Second-order bounds on the dipole moment μ_z of HMgCl

HMgCl is linear, in the order H–Mg–Cl along z. It has Mg–H = 1.68 Å and Mg–Cl = 2.21 Å. Ĥ is the Coulomb Hamiltonian of 10 electrons (20 more are frozen) in 9 orbitals: 7σ² 8σ² 3π⁴ 9σ² of Hartree–Fock (RHF) in cc-pVDZ, and the 4 virtual combinations closest to the ANO-RCC-MB space. Its rounded integrals define a finite-basis problem, not the continuum one. Energies are in Eh, with totals counted from E(RHF) = −659.760 Eh. The Fock levels are 7σ −1.032 (89% on Cl), 8σ −0.481 (83% on Cl), 3π −0.434 (96% on Cl), 9σ −0.412 (54% on H), 4π 0.081 (96% on Mg), 10σ 0.123 (76% on Mg) and 11σ 0.417 (64% on Mg). Percentages are uncertified weights of orbitals on atoms and, below, of vectors in excitations i → a of the RHF determinant (only the largest are listed).

ψ is the lowest of 1436 ¹A₁ states (in C₂v), and A is the dipole moment μ_z, Σqz over all charges q, about the centre of nuclear charge (in D). Operators are projected on these states. Enclose ⟨A⟩ in ψ with a width quadratic in the error of the trial states φ: configuration interaction truncated by excitation rank. A sharp floor under the second level may be used. Bounds are rounded outwards. Widths are taken from the printed bounds; other table entries, intermediate steps and diagnostics use unrounded values.

As exceptions, shares of the width and ratios quoted in the text come from the printed numbers. The bound s on the sine of φ's angle to ψ is rounded up.

The one-electron matrix of A has the rounded eigenvalues −7.3, −4.7 (×2), −2.7, 1.6, 6 (×2), 9.9, 13.9, and the frozen electrons add 8.8. Filling the unrounded ones from either end with 5 pairs gives A₋ = −27 ≤ A ≤ A₊ = 84. The second ¹A₁ level (89% 3π → 4π), rounded down, is β = 0.261. A verified Cholesky factorization of Ĥ − β plus a rank-one term proves that only ψ lies below it (this step needs the whole matrix, and is not timed below). Let E and a be the means in φ, r = (Ĥ − E)φ, σ = ‖r‖ and f = (A − a)φ. By Temple and Eckart, the sine of φ's angle to ψ is at most s = σ/√(σ² + (β − E)²).

For x ⊥ φ, subtracting [Ĥ, |x⟩⟨φ| − |φ⟩⟨x|] from A leaves ⟨A⟩ unchanged since ψ is an eigenstate (the hypervirial theorem). In φ, the mean becomes a′ = a − 2⟨r, x⟩ and the spread ρ = ‖f − Kx‖, where K is Ĥ − E projected off φ. Splitting ψ along and across φ then puts ⟨A⟩ between a′ ∓ 2sρ + s²(A∓ − a′ ∓ 2σ‖x‖), and solving Kx ≈ f removes the term linear in s.

CISDT has E = −0.0224 and σ = 0.02093, so s = 0.02093/√(0.02093² + 0.2834²) ≈ 0.0737. It has a = −1.705, ‖f‖ = 5.366 and ⟨r, f⟩ = 0.000307. On f, K has mean 0.36001 and root mean square 0.37225, so the best multiple is x = (0.36001/0.37225²) f = 2.60 f, with ρ = 5.366×√(1 − (0.36001/0.37225)²) ≈ 1.36. With x minimizing ρ among m vectors f, Kf, …:
m | ms | ρ | ‖x‖ | a′ | 2sρ | lower | upper
0 | – | 5.37 | 0 | −1.705 | 0.791 | −2.7 | −0.4
1 | 14 | 1.36 | 13.9 | −1.706 | 0.201 | −2.1 | −1.0
2 | 31 | 0.782 | 14.8 | −1.698 | 0.115 | −1.96 | −1.11
4 | 59 | 0.341 | 15.2 | −1.697 | 0.0503 | −1.89 | −1.17
8 | 88 | 0.0861 | 15.4 | −1.698 | 0.0127 | −1.86 | −1.21
16 | 140 | 0.00516 | 15.4 | −1.698 | 0.000760 | −1.84 | −1.22
32 | 210 | 1.38×10⁻⁵ | 15.4 | −1.698 | 2.03×10⁻⁶ | −1.84 | −1.22

At m = 8 the bounds are −1.698 − 0.0127 − 0.00543×(25.3 + 0.64) and −1.698 + 0.0127 + 0.00543×(85.7 + 0.64). The two terms in ρ are then 3.9% of the width, against 69% at m = 0. The last x is 55% 9σ → 10σ, 25% 3π → 4π and 12% 8σ → 10σ, and its largest contributions to a′ − a are 0.0021 (8σ 3π 9σ² → 4π 10σ 11σ²), 0.0011 (8σ² 9σ² → 10σ² 11σ²) and 0.00086 (3π² 9σ² → 4π² 11σ²).

Diagonalization gives −1.69707, from which these errors are counted. Each row uses the first m within 15% of its best width, and the last column divides its width by 0.106, the distance from RHF's −1.803 to the uncertified true −1.697 (A₋ or A₊ marks a bound no better than that):
φ | dimension | σ | s | error of a | of the last a′ | width at m = 0 | m used | lower | upper | relative width
RHF | 1 | 0.144 | 0.484 | −0.11 | 0.0029 | 38 | 2 | −10 | 21 | 290
CISD | 78 | 0.0327 | 0.115 | −0.0039 | −0.0045 | 4.0 | 4 | −2.2 | −0.4 | 17
CISDT | 298 | 0.0209 | 0.0737 | −0.0076 | −0.00090 | 2.3 | 8 | −1.86 | −1.21 | 6.1
CISDTQ | 751 | 0.00444 | 0.0157 | 0.00022 | −5.0×10⁻⁵ | 0.38 | 16 | −1.704 | −1.675 | 0.27
CISDTQ5 | 1163 | 0.000578 | 0.00204 | −1.7×10⁻⁵ | −5.8×10⁻⁷ | 0.046 | 16 | −1.69720 | −1.69670 | 0.0047

From CISD to CISDTQ5, s falls 56-fold, the plain width 87-fold and the corrected one 3600-fold. The RHF value, −1.803406, is first excluded by CISDTQ, and CISDTQ5 proves that correlation in this space raises ⟨A⟩ by 0.10620 to 0.10671 D. ⟨A⟩ is negative, as CISD is the first to prove, so that the Cl end is the negative one. Of the uncertified shift, 0.106, changes of occupation (chiefly 8σ −0.009, 9σ −0.036, 4π +0.010, 10σ +0.027 and 11σ +0.019) supply −0.020. The other 0.126 is off-diagonal, A_pq times the density matrix, with its largest terms from 9σ–10σ (2×2.83×(−0.0277) ≈ −0.16), 3π–4π (4×1.39×0.0269 ≈ 0.15) and 10σ–11σ (2×4.67×0.0145 ≈ 0.14).

Changing Mg–Cl from 2.21 Å, with new orbitals, CISDTQ5 gives:
Mg–Cl | RHF | range | s | m | ρ | a′ | lower | upper
1.90 Å | −0.5 | [−25.4, 73.8] | 0.0021 | 16 | 0.0039 | −0.46008 | −0.46021 | −0.45974
2.60 Å | −3.68 | [−30, 96] | 0.0015 | 32 | 3.3×10⁻⁵ | −3.41051 | −3.41057 | −3.41030
3.00 Å | −5.72 | [−32, 108] | 0.0016 | 32 | 0.00017 | −5.10938 | −5.10945 | −5.10912
3.50 Å | −8.31 | [−35, 124] | 0.0026 | 32 | 0.00091 | −6.8835 | −6.8838 | −6.8826

So ⟨A⟩ falls at each step from 1.90 Å to 3.50 Å.